The order of the low levels of LiHeH⁴⁺ (isosceles triangle with apex angle 120°, R = 0.8 bohr)

Two electrons move in the continuum around fixed nuclei: Li and He are each a distance R from H, at an angle of 120°, where R = 0.8. In atomic units Ĥ = h₁ + h₂ + 1/r₁₂, with h = −∇²/2 − 3/r_Li − 1/r_H − 2/r_He. Energies omit the nuclear repulsion, 2/0.8 + 3/0.8 + 6/1.3856 ≈ 10.580. The point group is Cs, with Li at (0.58, 0, 0), H at (−0.15, −0.32, 0) and He at (−0.80, 0.16, 0). Levels are numbered 1¹A′, 2¹A′, … in each sector. How much of their order can be proved?

Bounds are rounded outwards (lower ones down, upper ones up). Gaps come from the printed numbers.

The states of h below −0.92 are counted by the eigenvalues above 1 of its Birman–Schwinger kernel. Expanding that in 1950 Sturmians, with a bound on the rest, shows that eigenvalue number 30 is at most 0.962, so there are only 29: 19×a′ + 10×a″. Gaussian orbitals |i⟩ approximate those, and 5×a′ + 2×a″ more allow for correlation. Bounds on their residuals prove h ≥ Σ eᵢ|i⟩⟨i| − 0.92(1 − P), where P projects on all 36. These are the main ones used below, with their radius about the centre of charge, their mean inverse distance from each kind of centre (which shows where they sit) and their e:

orbital | √⟨r²⟩ | ⟨1/r_Li⟩ | ⟨1/r_H⟩ | ⟨1/r_He⟩ | e
1a′ | 0.731 | 2.80 | 1.46 | 0.88 | −7.366
2a′ | 0.962 | 1.18 | 1.36 | 2.03 | −5.219
3a′ | 1.22 | 0.97 | 1.22 | 0.89 | −3.397
1a″ | 1.29 | 0.94 | 0.94 | 0.78 | −3.219
4a′ | 1.7 | 0.88 | 0.85 | 0.68 | −2.700
5a′ | 1.6 | 0.95 | 0.79 | 0.92 | −2.490

Without repulsion a configuration has its bare energy, the sum of its e. A state with an electron outside P is only known to lie above −7.366 − 0.92 = −8.286, a ceiling on every bound from these orbitals. Bazley's projection restores part of the repulsion: by Cauchy–Schwarz, 1/r₁₂ is at least the operator that is (Q r₁₂ Q)⁻¹ on a set Q of configurations and 0 elsewhere, so that replacement lowers every level. Here Q holds all 1296 products, and the true Ĥ in the same space gives upper bounds (20 s). Each gap is relative to the level's distance below the one-electron ion at −7.362.

level | leading configuration (uncertified) | its bare energy | lower | upper | gap
1¹A′ | (1a′)² 94% | −7.366 − 7.366 = −14.732 | −13.241 | −13.125 | 2.0%
1³A′ | 1a′ 2a′ over 99% | −7.366 − 5.219 = −12.585 | −11.792 | −11.773 | 0.43%
2¹A′ | 1a′ 2a′ 92% | −7.366 − 5.219 = −12.585 | −11.470 | −11.370 | 2.5%
2³A′ | 1a′ 3a′ 98% | −7.366 − 3.397 = −10.763 | −9.967 | −9.941 | 1.0%
3¹A′ | 1a′ 3a′ 94% | −7.366 − 3.397 = −10.763 | −9.852 | −9.793 | 2.4%
1³A″ | 1a′ 1a″ 97% | −7.366 − 3.219 = −10.585 | −9.811 | −9.788 | 0.95%
1¹A″ | 1a′ 1a″ 94% | −7.366 − 3.219 = −10.585 | −9.720 | −9.672 | 2.1%
3³A′ | 1a′ 4a′ 90% | −7.366 − 2.700 = −10.066 | −9.401 | −9.381 | 0.99%
4¹A′ | 1a′ 4a′ 71% | −7.366 − 2.700 = −10.066 | −9.327 | −9.287 | 2.1%
5¹A′ | (2a′)² 73% | −5.219 − 5.219 = −10.438 | −9.322 | −9.236 | 4.6%
4³A′ | 1a′ 5a′ 91% | −7.366 − 2.490 = −9.856 | −9.181 | −9.143 | 2.1%

The same calculation puts every other level at −9.077 or above, so exactly 6·1 + 5·3 = 21 states lie lower, counting each level's spin and spatial degeneracy. The proved order is 1¹A′ < 1³A′ < 2¹A′ < 2³A′ < {3¹A′, 1³A″} < 1¹A″ < 3³A′ < {4¹A′, 5¹A′} < 4³A′, with overlapping enclosures in braces. Repulsion puts 3³A′ below 5¹A′, although 1a′ 4a′ starts 0.372 above (2a′)².

Separate Temple–Lehmann bounds with correlated Gaussians narrow 1¹A′ to [−13.1337660, −13.1336797], 1³A′ to [−11.775352, −11.775231] and 1³A″ to [−9.791875, −9.791351]. That sharpens the order to 1¹A′ < 1³A′ < 2¹A′ < 2³A′ < 3¹A′ < 1³A″ < 1¹A″ < 3³A′ < {4¹A′, 5¹A′} < 4³A′.

Where one configuration makes up at least half of both a triplet and a singlet of the same symmetry, the best of these enclosures test Hund's rule. The means are those of the pure configuration in each spin:

configuration | levels | ⟨r₁₂⟩ | ⟨1/r₁₂⟩ | singlet − triplet | lower level
1a′ 2a′ | 1³A′, 2¹A′ | 1.38, 1.13 | 0.823, 1.25 | [0.305231, 0.405352] | triplet
1a′ 3a′ | 2³A′, 3¹A′ | 1.38, 1.24 | 0.850, 1.06 | [0.089, 0.174] | triplet
1a′ 1a″ | 1³A″, 1¹A″ | 1.42, 1.29 | 0.830, 1.00 | [0.071351, 0.119875] | triplet
1a′ 4a′ | 3³A′, 4¹A′ | 1.65, 1.58 | 0.736, 0.901 | [0.054, 0.114] | triplet